Rydberg blockade on a 13-site patch of the honeycomb lattice, at detuning Δ = 2

13 atoms sit on a triangular grid of spacing 1 (dots are empty):
 .   .   1
   2   3
 4   .   5
   6   7
 8   .   9
  10  11
12   .  13
A radius of 1.9 blockades 34 pairs. No such pair may be doubly excited. In units of half the Rabi frequency, H = −Σ σˣᵢ − Δk on the allowed configurations, where k counts excited atoms and Δ = 2. Bound the lowest energy E₀.

Bounds, including those on Hψ/ψ, ⟨k⟩ and the cliques' levels, are rounded outwards (lower ones down, upper ones up). Widths come from the printed bounds.

Keeping the blockade only inside the cliques {1,2,3,5}, {4,6,7,8}, {9,10,11,13}, {12} enlarges the space, which can only lower the energy. Each clique is then a superatom whose drive grows as √size, with lowest level −(2 + √(4 + 4×4))/2 > −3.237 and −(2 + √(4 + 4×1))/2 > −2.415, so E₀ ≥ −3×3.237 − 2.415 = −12.126.

Off-diagonal elements are ≤ 0, so E₀ ≥ min Hψ/ψ for any ψ > 0 (Barta). The N(k) configurations with k excitations leave at most F(k) atoms free to be excited. Take ψ = 0.89ᵏ. Then Hψ/ψ (last column) is lowest for an excited set that leaves the most free:
k | N | such a set | its free atoms | F | −k/0.89 − 2k − 0.89F ≥
0 | 1 | {} | {1…13} | 13 | −11.57
1 | 13 | {1} | {4,6…13} | 9 | −11.14
2 | 44 | {12,13} | {1…7} | 7 | −12.48
3 | 39 | {1,12,13} | {4,6,7} | 3 | −12.05
4 | 7 | {1,4,9,12} | {} | 0 | −12.5
So this ψ gives E₀ ≥ −12.50. From above, ψ = 1.6ᵏ weights the rows by N×2.56ᵏ ≈ 1, 33.3, 288, 654, 301. The unrounded weights give ⟨k⟩ ≥ 2.955, so E₀ ≤ −(2 + 2/1.6)⟨k⟩ ≤ −9.60.

Now let ψ be any function of k. Barta gives E₀ ≥ −12.22 if every ratio r(k) = ψ(k+1)/ψ(k) has F(k)r(k) ≤ 12.22 − 2k − k/r(k−1). Rounding each down:
  r(0) = 12.22/13 → 0.94
  r(1) = (12.22 − 2 − 1/0.94)/9 → 1.017
  r(2) = (12.22 − 4 − 2/1.017)/7 → 0.893
  r(3) = (12.22 − 6 − 3/0.893)/3 → 0.953
and finally 12.22 − 8 − 4/0.953 ≈ 0.023 ≥ 0. This is a tridiagonal eigenproblem with squared off-diagonals (k+1)F(k) = 13, 18, 21, 12. Rayleigh's upper bound replaces F(k) by its mean (k+1)N(k+1)/N(k), giving 13, 2²×44/13 ≈ 13.5, 3²×39/44 ≈ 7.98, 4²×7/39 ≈ 2.87.

Or each excited atom brings its own factor:
atoms | neighbours | factor | true occupation ≈
1 | 1: {2,3,5} | 0.91 | 0.59
12 | 12: {8,10,11} | 1.79 | 0.82
13 | 13: {9,10,11} | 1.5 | 0.75
2, 3 | 2: {1,3,4,5,6} | 0.89 | 0.06
4 | 4: {2,3,6,7,8} | 1.15 | 0.32
5 | 5: {1,2,3,6,7,9} | 0.71 | 0.07
8 | 8: {4,6,7,10,11,12} | 0.29 | 0.01
9 | 9: {5,6,7,10,11,13} | 1.02 | 0.06
10, 11 | 10: {6,8,9,11,12,13} | 0.31 | 0.003
6, 7 | 6: {2,4,5,7,8,9,10} | 0.87 | 0.20
Of the 104 configurations, none is worse than the first of these three:
  {2,8,9} excited, none free: −6 − 1/0.89 − 1/0.29 − 1/1.02 ≥ −11.553
  {1,8,9} excited, none free: −6 − 1/0.91 − 1/0.29 − 1/1.02 ≥ −11.528
  {5,8,13} excited, none free: −6 − 1/0.71 − 1/0.29 − 1/1.5 ≥ −11.524
So E₀ ≥ −11.553, against −12.50 with one factor.

Barta's and Rayleigh's bounds, each optimized separately, with parameters counted after symmetry and widths relative to the 2.5648 that driving provably gains below −8:
  ψ(k), from the two tridiagonal eigenvalues (4 parameters): [−12.2121, −9.7801], 95%
  a factor per excited atom (10 parameters): [−11.5052, −10.5098], 39%
  × a function of k (13 parameters): [−11.1663, −10.5181], 25%
  × a factor per free atom (20 parameters): [−10.6766, −10.5609], 4.5%
  × pair factors at distance 2 in the blockade graph (36 parameters): [−10.6300, −10.5635], 2.6%
  eigenvector (all 104 configurations): [−10.5649, −10.5648]

Eigenvectors also give E₀ ≥ −9.7986 at Δ = 1.75 and −11.3635 at 2.25. By concavity in Δ, the ground state's ⟨k⟩ lies between 4(10.5648 − 9.7986) = 3.0648 and 4(11.3635 − 10.5648) = 3.1948. So a measurement finds one of the 7 maximum independent sets with probability ≥ ⟨k⟩ − 3 ≥ 0.0648 (numerically 0.38).